Order of two Bloch levels at X in a tetragonal lattice with space group P4₂

A particle in the infinite continuum has H = −∇² + V, with

V = 0.1 C₁ + 0.2 C₂ − 0.05 C₃
C₁ = cos x + cos y
C₂ = sin x sin y sin z
C₃ = cos(2x + y) cos z − cos(x − 2y) cos z

The coordinates are the phases bᵢ·r of the cell's reciprocal basis, so ∇² = ∂x² + ∂y² + 1.5∂z², with energies in units of ħ²b₁²/2m. Reciprocal vectors G = (h, j, l) have integer entries, and |G|² = h² + j² + 1.5l².

At Bloch vector k = (1/2, 0, 0), sector A is odd under (x, y, z) → (−x, −y, z). Sector B is even under (−x, −y, z). Bound their lowest levels, E_A and E_B, and Δ = E_B − E_A.

Bounds and percentage ranges are rounded outwards (lower limits down, upper ones up), and each term in a sum's upper bound is rounded up. Percentages, and bounds on Δ for this V, come from the printed numbers.

Term by term V ≥ −(0.1×2 + 0.2×1 + 0.05×2) = −0.5, and subdividing the cell proves V ≥ v = −0.274.

Sector A has symmetrized waves of kinetic energy 0.25, 1.25, 1.25, …, of which twelve are needed.

function | kinetic energy t | mean square
f₁ = sin(x/2) | 0.25 | 1/2
f₂ = sin(x/2 + y) | 1.25 | 1/2
f₃ = sin(x/2 − y) | 1.25 | 1/2
f₄ = sin(3x/2) | 2.25 | 1/2
f₅ = sin(x/2 + y) sin z | 2.75 | 1/4
f₆ = sin(x/2 − y) sin z | 2.75 | 1/4
f₇ = sin(3x/2 + y) sin z | 4.75 | 1/4
f₈ = sin(3x/2 + y) cos z | 4.75 | 1/4
f₉ = sin(3x/2 − y) sin z | 4.75 | 1/4
f₁₀ = sin(x/2 − 2y) cos z | 5.75 | 1/4
f₁₁ = sin(3x/2 − 2y) cos z | 7.75 | 1/4
f₁₂ = sin(5x/2 + y) cos z | 8.75 | 1/4

C₁f₁ = −(1/2) f₁ + (1/2) f₂ + (1/2) f₃ + (1/2) f₄
C₂f₁ = (1/4) f₅ − (1/4) f₆ − (1/4) f₇ + (1/4) f₉
C₃f₁ = −(1/2) f₈ + (1/2) f₁₀ − (1/2) f₁₁ + (1/2) f₁₂
Vf₁ = −0.05 f₁ + 0.05 f₂ + 0.05 f₃ + 0.05 f₄ + 0.05 f₅ − 0.05 f₆ − 0.05 f₇ + 0.025 f₈ + 0.05 f₉ − 0.025 f₁₀ + 0.025 f₁₁ − 0.025 f₁₂

So f₁ has energy θ = 0.25 − 0.05 = 0.2, and squared couplings (after normalization) w₂ = 0.05² = 0.0025, w₃ = 0.05² = 0.0025, w₄ = 0.05² = 0.0025, w₅ = 0.05²/2 = 0.00125, w₆ = 0.05²/2 = 0.00125, w₇ = 0.05²/2 = 0.00125, w₈ = 0.025²/2 = 0.0003125, w₉ = 0.05²/2 = 0.00125, w₁₀ = 0.025²/2 = 0.0003125, w₁₁ = 0.025²/2 = 0.0003125 and w₁₂ = 0.025²/2 = 0.0003125. Orthogonal to f₁, H ≥ t + v ≥ 1.25 − 0.274 = 0.976. By the Schur complement, any E below 0.976 with Σ w/(t + v − E) ≤ θ − E is a lower bound. At E = 0.1903 the sum is 0.005/0.7857 + 0.0025/1.7857 + 0.0025/2.2857 + 0.0028125/4.2857 + 0.0003125/5.2857 + 0.0003125/7.2857 + 0.0003125/8.2857 ≤ 0.00637 + 0.00141 + 0.00110 + 0.00066 + 0.00006 + 0.00005 + 0.00004 = 0.00969, and θ − E = 0.0097, so E_A ≥ 0.1903. Temple's inequality, with variance Σw = 0.01375 and the second level at least 0.976, gives 0.2 − 0.01375/0.776 ≥ 0.1822. V averages 0 in f₂, so f₁ + u f₂ has energy (0.2 + 0.1 u + 1.25 u²)/(1 + u²), and u = −0.048 gives E_A ≤ 0.1977.

Sector B starts at t = 0.25, 1.25, 1.25, …, of which twelve are needed.

function | t | mean square
g₁ = cos(x/2) | 0.25 | 1/2
g₂ = cos(x/2 + y) | 1.25 | 1/2
g₃ = cos(x/2 − y) | 1.25 | 1/2
g₄ = cos(3x/2) | 2.25 | 1/2
g₅ = cos(x/2 + y) sin z | 2.75 | 1/4
g₆ = cos(x/2 − y) sin z | 2.75 | 1/4
g₇ = cos(3x/2 + y) cos z | 4.75 | 1/4
g₈ = cos(3x/2 + y) sin z | 4.75 | 1/4
g₉ = cos(3x/2 − y) sin z | 4.75 | 1/4
g₁₀ = cos(x/2 − 2y) cos z | 5.75 | 1/4
g₁₁ = cos(3x/2 − 2y) cos z | 7.75 | 1/4
g₁₂ = cos(5x/2 + y) cos z | 8.75 | 1/4

C₁g₁ = (1/2) g₁ + (1/2) g₂ + (1/2) g₃ + (1/2) g₄
C₂g₁ = −(1/4) g₅ + (1/4) g₆ − (1/4) g₈ + (1/4) g₉
C₃g₁ = (1/2) g₇ − (1/2) g₁₀ − (1/2) g₁₁ + (1/2) g₁₂
Vg₁ = 0.05 g₁ + 0.05 g₂ + 0.05 g₃ + 0.05 g₄ − 0.05 g₅ + 0.05 g₆ − 0.025 g₇ − 0.05 g₈ + 0.05 g₉ + 0.025 g₁₀ + 0.025 g₁₁ − 0.025 g₁₂

Here θ = 0.25 + 0.05 = 0.3, and w₂ = 0.05² = 0.0025, w₃ = 0.05² = 0.0025, w₄ = 0.05² = 0.0025, w₅ = 0.05²/2 = 0.00125, w₆ = 0.05²/2 = 0.00125, w₇ = 0.025²/2 = 0.0003125, w₈ = 0.05²/2 = 0.00125, w₉ = 0.05²/2 = 0.00125, w₁₀ = 0.025²/2 = 0.0003125, w₁₁ = 0.025²/2 = 0.0003125 and w₁₂ = 0.025²/2 = 0.0003125. E must stay below 1.25 − 0.274 = 0.976. At E = 0.289 the sum is 0.005/0.687 + 0.0025/1.687 + 0.0025/2.187 + 0.0028125/4.187 + 0.0003125/5.187 + 0.0003125/7.187 + 0.0003125/8.187 ≤ 0.0073 + 0.0015 + 0.0012 + 0.0007 + 0.0001 + 0.0001 + 0.0001 = 0.0110, and θ − E = 0.011, so E_B ≥ 0.289. Temple's inequality, with variance Σw = 0.01375, gives 0.3 − 0.01375/0.676 ≥ 0.279. V averages 0 in g₂, so g₁ + u g₂ has energy (0.3 + 0.1 u + 1.25 u²)/(1 + u²), and u = −0.052 gives E_B ≤ 0.298.

So far 0.0913 ≤ Δ ≤ 0.1077, which already puts A lower. Now let P project on a sector's n functions of least kinetic energy, listed above or not. Ritz's upper bound ignores the rest. Schur's lower bound keeps the couplings to them, but lowers V to −0.274 among them. Aronszajn's lowers W = V + 0.274 ≥ 0 to WP(PWP)⁻¹PW, and also bounds the second level, which Temple's inequality needs.

sector | n | Ritz (upper) | Schur | Aronszajn | Temple | (upper − best lower)/splitting | time
A | 1 | 0.2000 | 0.1903 | 0.1907 | 0.1822 | 9.3% | 4 ms
A | 3 | 0.1951 | 0.1917 | 0.1917 | 0.1863 | 3.4% | 4 ms
A | 10 | 0.19291 | 0.19207 | 0.19208 | 0.18905 | 0.83% | 5 ms
A | 24 | 0.192204 | 0.192118 | 0.192118 | 0.191553 | 0.086% | 8 ms
A | 53 | 0.19212186 | 0.19212139 | 0.19212139 | 0.19211659 | 0.00047% | 16 ms
B | 1 | 0.300 | 0.289 | 0.289 | 0.279 | 11% | 4 ms
B | 3 | 0.2951 | 0.2915 | 0.2916 | 0.2852 | 3.5% | 4 ms
B | 10 | 0.29267 | 0.29186 | 0.29186 | 0.28856 | 0.81% | 5 ms
B | 24 | 0.291992 | 0.291908 | 0.291908 | 0.291290 | 0.084% | 7 ms
B | 53 | 0.29191191 | 0.29191141 | 0.29191141 | 0.29190575 | 0.00050% | 16 ms

Hence 0.09978955 ≤ Δ ≤ 0.09979052, and A is lower. Among all the levels at this k (uncertified), E_A is band 1 and E_B is band 2.

First-order perturbation theory gives Δ = 0.1. Second order gives 0.2 − 0.005/1 − 0.0025/2 − 0.0025/2.5 − 0.0028125/4.5 − 0.0003125/5.5 − 0.0003125/7.5 − 0.0003125/8.5 ≈ 0.191990 for A, which is provably too low, by about 0.13% of |Δ|. For B it gives 0.3 − 0.005/1 − 0.0025/2 − 0.0025/2.5 − 0.0028125/4.5 − 0.0003125/5.5 − 0.0003125/7.5 − 0.0003125/8.5 ≈ 0.291990, which is provably too high, by 0.078% to 0.079% of |Δ|.

By Hellmann–Feynman, ⟨C⟩ is a level's slope in that term's amplitude. The means in the converged states are uncertified, and the last column is proved.

term | mean in f₁ | in state A | in g₁ | in state B | Δ without the term
C₁ | −1/2 | −0.62 | 1/2 | 0.37 | [−0.000001, 0.000001]
C₂ | 0 | −0.01 | 0 | −0.02 | [0.0999, 0.1000]
C₃ | 0 | 0.01 | 0 | 0.01 | [0.0997, 0.0998]